Barta's bound for the Heisenberg model on a ring of 18 with third-neighbour bonds

For 18 spins 1/2, H = Σ Sᵢ·Sⱼ over 36 bonds: the path 1–2–…–18, 1–4, 1–16, 1–18, 2–5, 2–17, 3–6, 3–18, 4–7, 5–8, 6–9, 7–10, 8–11, 9–12, 10–13, 11–14, 12–15, 13–16, 14–17, 15–18. Bound the lowest energy E with total Sᶻ = 0, and the step from E to the lowest energy with Sᶻ = 1.

Bounds are rounded outwards (lower ones down, upper ones up) unless marked “about”. Errors and the step's range come from the printed bounds.

Rotating the sublattice {1,3,5,7,9,11,13,15,17} by π about z (Marshall) makes every exchange element −1/2, so E ≥ min Hψ/ψ for any ψ > 0 on the 48,620 configurations with 9 spins down. By Lieb–Mattis the ground state has spin (9 − 9)/2 = 0, so E is its energy. If a counts antiparallel bonds, ψ = 1 has Hψ/ψ = 9 − a. As a is at most 36 and averages 36×2×9×9/(18×17) = 324/17, −27 ≤ E ≤ −10.058.

Take ψ = tᵃ with t = 1.25. Exchanging an antiparallel bond's spins adds −½t^(the change in a) to the diagonal energy. The worst configuration at each a:
a | configurations | down spins of the worst | Hψ/ψ
36 | 2 | {1,3,5,7,9,11,13,15,17} | −9 − ½(36t⁻⁶) ≥ −13.719
30 | 72 | {1,2,4,6,8,10,12,14,16} | −6 − ½(t⁶ + 5t⁻² + 8t⁻⁴ + 16t⁻⁶) ≥ −13.243
28 | 234 | {1,2,4,6,8,10,12,14,15} | −5 − ½(4t² + 2 + 4t⁻² + 8t⁻⁴ + 10t⁻⁶) ≥ −13.355
26 | 684 | {1,2,3,6,8,10,12,14,15} | −4 − ½(3t² + 6 + 5t⁻² + 8t⁻⁴ + 4t⁻⁶) ≥ −13.107
24 | 2778 | {1,2,3,7,8,9,13,14,15} | −3 − ½(6t² + 18t⁻²) ≥ −13.448
22 | 6768 | {1,2,4,6,9,10,11,14,15} | −2 − ½(7t² + 6 + 9t⁻²) ≥ −13.349
20 | 13,374 | {1,2,4,5,9,10,12,14,15} | −1 − ½(12t² + 4 + 4t⁻²) ≥ −13.655
18 | 14,520 | {1,2,3,4,9,10,11,12,14} | −½(2t⁴ + 11t² + 4 + t⁻²) ≥ −13.356
16 | 7308 | {1,2,4,5,8,11,12,14,15} | 1 − ½(2t⁶ + 14t²) ≥ −13.753
14 | 2232 | {1,2,4,5,7,8,10,13,16} | 2 − ½(t⁶ + 6t⁴ + 7t²) ≥ −12.701
12 | 522 | {1…5,7,8,10,11} | 3 − ½(t⁶ + 5t⁴ + 5t² + 1) ≥ −9.418
10 | 108 | {1…7,9,10} | 4 − ½(t⁶ + 5t⁴ + 3t² + 1) ≥ −6.855
8 | 18 | {1…9} | 5 − ½(2t⁶ + 4t⁴ + 2t²) ≥ −5.261
So E ≥ −13.753. Raising t worsens the row a = 16, and lowering it a = 36. Numerically, those values of a hold 0.45% and 13% of the true state's weight.

For comparison, H is the sum of the stars of 4 bonds around {1,3,5,7,9,11,13,15,17}, with the minima −(4 + 2)/4, so E ≥ −9×1.5 = −13.5.

The eigenvector certifies −12.63018 ≤ E ≤ −12.63017. Barta's and Rayleigh's bounds, each optimized, with parameters counted after symmetry and errors relative to that upper end:
  tᵃ (1 parameter, 0.1 s): −13.732 (8.7%) and −12.339 (2.3%)
  a factor per bond (2 parameters, 0.1 s): −13.705 (8.5%) and −12.340 (2.3%)
  + pairs at distance 2 (5 parameters, 0.1 s): −13.676 (8.3%) and −12.456 (1.4%)
  + all pairs (8 parameters, 0.2 s): −13.192 (4.4%) and −12.515 (0.91%)
Rayleigh's best t is about 1.305, and at its unrounded value Barta's bound is about −15.8.

With 8 spins down, such functions give [−12.75, −12.059]. So by them alone the singlet–triplet gap lies between −12.75 + 12.515 = −0.235 and −12.059 + 13.192 = 1.133, which doesn't even show its sign. That sector's eigenvector certifies [−12.10840, −12.10839], and the two eigenvectors narrow the difference to [0.52177, 0.52179].